8 repelling beads joined by 11 springs

Classical beads a to h move in three dimensions. Each of the springs ab, ah, bc, bg, bh, cd, cg, de, df, dg, ef has the energy r²/2, and each of the 28 pairs of beads adds 1/r³, r being their distance. Springs can cross. Enclose the lowest energy E₀.

Bounds are rounded outwards (lower ones down, upper ones up), the best c down, and energies in other dimensions up. Unless stated otherwise, gaps come from the printed bounds.

For any w > 0, 1/r³ ≥ m(w) − wr²/2 with m = (5/2)(w/3)^(3/5), and equality at w = 3/r⁵. Giving each pair a weight w leaves Σ m(w) plus a quadratic form in the positions, with the matrix Ω = L − L(w), where L is the springs' graph Laplacian and L(w) that of the weights. So Ω ⪰ 0 proves E₀ ≥ Σ m(w).

Equal weights. The degrees are 2, 4, 3, 4, 2, 2, 3, 2, and det(λ − L) = λ(λ − 3)²(λ − 4)(λ² − 5λ + 2)(λ² − 7λ + 8). Its lowest nonzero root, 0.4384, must cover the eigenvalue 8w of L(w), so w = 0.0548 and E₀ ≥ 6.34.

Paths. There are 11, 9, 4, 4 pairs at graph distances D = 1, 2, 3, 4. Try w = c/D⁵. By Cauchy–Schwarz a pair's r² is at most D times the sum of r² along a shortest path, so it loads each spring there by c/D⁴, shared equally among such paths. The loads, divided by c, are
bc bg cd dg: 1 + (5/2)/16 + 2/81 + 2/256 = 1.1888
ab bh de df: 1 + 2/16 + 1/81 + 2/256 = 1.1452
ah cg ef: 1
Loads up to 1 keep Ω ⪰ 0, so c ≈ 0.8412. The unrounded c gives m ≈ 1.1658, 0.1457, 0.0432, 0.0182 and E₀ ≥ 14.38. Testing Ω directly allows c = 0.8546, for 14.51.

Free weights. E is convex in the Gram matrix of the beads, so its minimum in 7 dimensions is easy to find, and its unrounded distances give the best w, here rounded down.
pairs | D | r | w | m | r in 3D
ab bh de df | 1 | 1.291 | 0.835 | 1.16059 | 1.29
ah ef | 1 | 1.235 | 1.04 | 1.32400 | 1.23
bc bg cd dg | 1 | 1.310 | 0.778 | 1.11238 | 1.31
cg | 1 | 1.210 | 1.15 | 1.40633 | 1.21
ac ag ce cf ch eg fg gh | 2 | 2.453 | 0.0337 | 0.16914 | 2.45
bd | 2 | 2.323 | 0.0443 | 0.19930 | 2.32
ad be bf dh | 3 | 3.512 | 0.00561 | 0.05768 | 3.51
ae af eh fh | 4 | 4.674 | 0.00134 | 0.02443 | 4.59–4.75
Ω has the diagonal 0.049, 0.718, 0.159, 0.718, 0.049, 0.049, 0.159, 0.049, and exact elimination finds only the positive pivots 0.05, 0.166, 0.06, 0.166, 0.006, 0.003, 0.001. So E₀ ≥ 15.027. Weights of 14 digits (<0.01 s) give 15.040521, and with the best of 150 descents in 3D,
15.040521 ≤ E₀ ≤ 15.040612.

Relative to the upper bound, the gap is 58% with equal weights, 4.4% with paths, 3.5% with the best c and 0.00061% with free weights. The relaxed optimum spans 4 dimensions (numerically), with Σx² = 23.8, 0.763, 0.763, 0.733 along its principal axes. The trial has Σx² = 23.8, 1.53, 0.733. Of the gap, from unrounded values, under 0.1% is the quadratic form Ω, and the tangents lose over 99.9%, led by the row of ae (over 99.9%). The best energies found in 1D (19.4254) and in 2D (15.0564) obey the same bound.